Three lower bounds compared for a linear rotor in an axial field

(a) A linear rotor has H = L² + V with V = −cos²θ − (1/4) cos³θ, in units of its rotational constant. E₀ is its lowest energy. Bound E₀ by a solvable potential, by a factorization and by Temple's inequality.
(b) As in (a), with V = −cos²θ − (1/2) cos³θ.

Bounds are rounded outwards (lower ones down, upper ones up), and energy variances are rounded up. Gaps, percentages and ratios of misses come from the rounded numbers as printed.

(a) The ground state has no node, so work among functions of θ alone. Here ∇²ψ = ψ″ + ψ′ cot θ, with weight sin θ. With c = cos θ ∈ [−1, 1], V = −c³/4 − c².

Without V, level n is n(n + 1). Since
  V + 5/4 = −c³/4 − c² + 5/4 = (1 − c)[(c + 1)(c/4 + 1) + 1/4] ≥ 0
min–max gives E₀ ≥ −5/4.

For real W(θ), integrating ‖ψ′ + Wψ‖² by parts gives H = A†A + U, with A = d/dθ + W and U = V + div W − W², where div W = W′ + W cot θ. As A†A ≥ 0, E₀ ≥ inf U, and a number lies under U if the difference can be written with no negative term. With W = (bc + a) sin θ, U = b²c⁴ + (2ab − 1/4)c³ + (a² − b² + 3b − 1)c² + (2a − 2ab)c − a² − b, and inf U is largest near a = 0.0660 and b = 0.363. For W = (3c/8 + 1/16) sin θ,
  div W = 9c²/8 + c/8 − 3/8 and W² = −9c⁴/64 − 3c³/64 + 35c²/256 + 3c/64 + 1/256
  U = 9c⁴/64 − 13c³/64 − 3c²/256 + 5c/64 − 97/256
  U + 2/5 = (9/64)(c² − 13c/18 − 1/3)² + (5/576)(c + 3/5)² + 3/1280 ≥ 0
so E₀ ≥ −2/5 = −0.4.

Let E₁ be the next level in this sector. Without V, level n is n(n + 1). Since
  V + 5/4 = −c³/4 − c² + 5/4 = (1 − c)[(c + 1)(c/4 + 1) + 1/4] ≥ 0
min–max gives E₁ ≥ 2 − 5/4 = 3/4. If E₁ ≥ ρ, then (H − E₀)(H − ρ) ≥ 0, so a state of mean energy η < ρ and variance σ² gives Temple's bounds η − σ²/(ρ − η) ≤ E₀ ≤ η.

For ψ = 1, Hψ = −c³/4 − c². Averaging over the normalized measure, ⟨cⁿ⁺²⟩/⟨cⁿ⟩ = (n + 1)/(n + 3) and odd moments vanish, so ⟨c²⟩ = 1/3, ⟨c⁴⟩ = 1/5 and ⟨c⁶⟩ = 1/7. Then
  (ψ, Hψ) = ⟨−c³/4 − c²⟩ = −1/3
  ‖Hψ‖² = ⟨c⁶/16 + c⁵/2 + c⁴⟩ = 1/112 + 1/5 = 117/560
so η = −1/3 and σ² = 117/560 − (1/3)² = 493/5040. Thus E₀ ≥ −1/3 − (493/5040)/(3/4 + 1/3) = −771/1820 > −0.424.

So −0.400 ≤ E₀ ≤ −0.333, a gap of 7.5% of the zero-point energy (0.896). Numerically (uncertified) E₀ ≈ −0.3537. On the same scale the lower bounds −1.250, −0.400 and −0.424 miss it by 100%, 5.2% and 7.8%, and the upper by 2.3%. Here the factorization comes 0.0703/0.0463 ≈ 1.5 times closer than Temple's inequality.

(b) With c = cos θ ∈ [−1, 1], V = −c³/2 − c².

Without V, level n is n(n + 1). Since
  V + 3/2 = −c³/2 − c² + 3/2 = (1 − c)[(1/2)(c + 3/2)² + 3/8] ≥ 0
min–max gives E₀ ≥ −3/2.

With W = (bc + a) sin θ, U = b²c⁴ + (2ab − 1/2)c³ + (a² − b² + 3b − 1)c² + (2a − 2ab)c − a² − b, and inf U is largest near a = 0.139 and b = 0.389. For W = (5c/12 + 1/8) sin θ,
  div W = 5c²/4 + c/4 − 5/12 and W² = −25c⁴/144 − 5c³/48 + 91c²/576 + 5c/48 + 1/64
  U = 25c⁴/144 − 19c³/48 + 53c²/576 + 7c/48 − 83/192
  U + 7/15 = (c + 3/10)²[(1 − c)(47/144 − 25c/144) + 39/1760] + (49/1760)(c − 23/70)² ≥ 0
so E₀ ≥ −7/15 > −0.4667.

Without V, level n is n(n + 1). Since
  V + 3/2 = −c³/2 − c² + 3/2 = (1 − c)[(1/2)(c + 3/2)² + 3/8] ≥ 0
min–max gives E₁ ≥ 2 − 3/2 = 1/2.

For ψ = 1 + c/6 + c²/6, Hψ = −c⁵/12 − c⁴/4 − 2c³/3 + c/3 − 1/3. Averaging over the normalized measure, ⟨cⁿ⁺²⟩/⟨cⁿ⟩ = (n + 1)/(n + 3) and odd moments vanish, so ⟨c²⟩ = 1/3, ⟨c⁴⟩ = 1/5, ⟨c⁶⟩ = 1/7, ⟨c⁸⟩ = 1/9 and ⟨c¹⁰⟩ = 1/11. Then
  ‖ψ‖² = ⟨c⁴/36 + c³/18 + 13c²/36 + c/3 + 1⟩ = 1/180 + 13/108 + 1 = 152/135
  (ψ, Hψ) = ⟨−c⁷/72 − c⁶/18 − 17c⁵/72 − 13c⁴/36 − 11c³/18 + 5c/18 − 1/3⟩ = −1/126 − 13/180 − 1/3 = −521/1260
  ‖Hψ‖² = ⟨c¹⁰/144 + c⁹/24 + 25c⁸/144 + c⁷/3 + 7c⁶/18 − c⁵/9 − 5c⁴/18 + 4c³/9 + c²/9 − 2c/9 + 1/9⟩ = 1/1584 + 25/1296 + 1/18 − 1/18 + 1/27 + 1/9 = 599/3564
so η = (−521/1260)/(152/135) = −1563/4256 and σ² = (599/3564)/(152/135) − (1563/4256)² < 0.0145. Thus E₀ ≥ −1563/4256 − 0.0145/(1/2 + 1563/4256) > −0.3840.

So −0.3840 ≤ E₀ ≤ −0.3672, a gap of 1.5% of the zero-point energy (1.13). Numerically (uncertified) E₀ ≈ −0.36900. On the same scale the lower bounds −1.5000, −0.4667 and −0.3840 miss it by 100%, 8.6% and 1.3%, and the upper by 0.16%. Here Temple's inequality comes 0.0977/0.015 ≈ 6.5 times closer than the factorization.